A moment hierarchy for spins 2 on a cuboctahedron with capped squares

All 18 sites have spin s = 2. H = Σ J Sᵢ·Sⱼ over 48 bonds:
J = 1 on the path 1–2–…–18, 1–6, 1–13, 1–17, 2–4, 2–6, 2–16, 2–17, 3–9, 3–16, 4–6, 4–8, 4–9, 5–7, 5–8, 6–13, 7–11, 7–12, 7–13, 8–10, 8–11, 9–15, 9–16, 10–15, 11–14, 11–15, 12–14, 13–17, 14–17, 14–18, 15–18, 16–18
It has 3.8×10¹² states and 48 site symmetries. Enclose its ground-state energy E₀.

Bounds are rounded outwards (lower ones down, upper ones up). Gaps and percentages come from the printed bounds.

Luttinger–Tisza. As a matrix, J + diag(μ) ⪰ 0 for μ = 2 on {1,3,5,10,12,18} and 3 on {2,4,6,7,8,9,11,13…17}. Then H + ½Σ μSᵢ² is a sum of squares, and E₀ ≥ −½Σ μ s(s+1) = −½(6×2×6 + 12×3×6) ≥ −144.00. With s² instead, unentangled states have ⟨H⟩ ≥ −96.00.

Or split H into solvable pieces and their symmetry images, and add up the minima. S(A) sums the spins on the sites A:
  0.25 S(1,2,6)² ≥ 0 [24 images]
  0.25 S(2,4,6)² ≥ 0 [8 images]
Pairs in several pieces get their full J: 2×0.5 = 1 on 1–2, 2–4 (and pairs equivalent by symmetry). Subtract the squares' s(s+1) terms, 24×6 = 144. So E₀ ≥ −144.

From above, couple spins of sizes a and b to c (a ⊗ b → c), step by step. In a coupled state Sᵢ acts as gᵢS(A) (projection theorem), with g = 1 at first. Joining A to B adds the energy K times the product S(A)·S(B), where K = Σ J gᵢgⱼ over the bonds between them:
  Align S(1,4,7,10,14,16) to 12: g = 1/6.
  Align S(2,5,9,11,13,18) to 12: g = 1/6.
  Align S(3,6,8,12,15,17) to 12: g = 1/6.
  S(1,4,7,10,14,16) with S(2,5,9,11,13,18), 12 ⊗ 12 → 12: product (156 − 156 − 156)/2 = −78, K = 16×1×(1/6)×(1/6) = 4/9, energy −104/3; g scales by 1/2 and 1/2.
  S(1,2,4,5,7,9,10,11,13,14,16,18) with S(3,6,8,12,15,17), 12 ⊗ 12 → 0: product (0 − 156 − 156)/2 = −156, K = 32×1×(1/12)×(1/6) = 4/9, energy −208/3.
So E₀ ≤ −104/3 − 208/3 = −104, with S = 0.

Matrix-product states of spin 0 keeping 10, 30, 100 and 300 multiplets (71 s) certify E₀ ≤ −100.43, −106.73, −109.09 and −109.52. From below, minimize ⟨H⟩ over moments that obey ⟨O†O⟩ ≥ 0 for O in a growing span of operators, and two commutator conditions that any ground state meets. Quadratics are Sᵢ·Sⱼ, Sᵢ×Sⱼ and the symmetric traceless tensors SᵢᵃSⱼᵇ (also with i = j). Gaps are relative to the best trial energy, −109.52:
  the identity and the 18 spins, which is Luttinger–Tisza with the best μ (9 moments, <0.1 s): E₀ ≥ −144.00, gap 31%
  + quadratics on the 48 bonds (122 moments, 0.2 s): E₀ ≥ −113.94, gap 4.0%
  + quadratics on 120 pairs within distance 2 (324 moments, 0.6 s): E₀ ≥ −111.40, gap 1.7%
  + quadratics on all 153 pairs (339 moments, 0.8 s): E₀ ≥ −111.14, gap 1.5%
  + ⟨[H, Sᵢ·Sⱼ×Sₖ]⟩ = 0 (339 moments, 0.5 s): E₀ ≥ −111.13, gap 1.5%
  + ⟨[O†, [H, O]]⟩ ≥ 0 (339 moments, 2 s): E₀ ≥ −110.94, gap 1.3%
  + Sᵢ(Sⱼ·Sₖ) and Sᵢ·Sⱼ×Sₖ on connected sites (3348 moments, 34 s): E₀ ≥ −109.89, gap 0.34%
So −6.105 ≤ E₀/18 ≤ −6.084. Entanglement gains at least −96 + 109.52 = 13.52, and the enclosure's width, 0.37, is 2.7% of that.

The quadratics gain 32.86 in reaching −111.14. That bound falls to −114.64 (11% of the gain lost) without Sᵢ·Sⱼ, falls to −135.00 (73% of the gain lost) without Sᵢ×Sⱼ and barely changes without the tensors.

Uncertified mean ⟨Sᵢ·Sⱼ⟩ in the last relaxation (trial state in brackets), for 147 of the 153 pairs:
  distance 1: −2.36 (−2.35) on 24 pairs like 1–2, −2.22 (−2.21) on 24 pairs like 2–4
  distance 2: −1.88 (−1.90) on 12 pairs like 1–3, 3.70 (3.71) on 24 pairs like 1–4, −1.75 (−1.77) on 24 pairs like 2–7, 3.72 (3.73) on 12 pairs like 2–9
  distance 3: −1.86 (−1.86) on 24 pairs like 1–8
  distance 4: 3.58 (3.59) on 3 pairs like 1–10
The pieces' gap of 31% arises as the trial state's unrounded correlations give 0.25 S(1,2,6)² ≈ 1.0 against 0 and 0.25 S(2,4,6)² ≈ 1.2 against 0.

With ⟨H⟩ at most the trial energy, quadratics and commutators certify that in any ground state ⟨Sᵢ·Sⱼ⟩, averaged over the 24 pairs like 2–4, is in [−2.33, −2.04], out of [−6, 4]. Likewise S(S+1) ≤ 9.1, so the total spin is at most 2.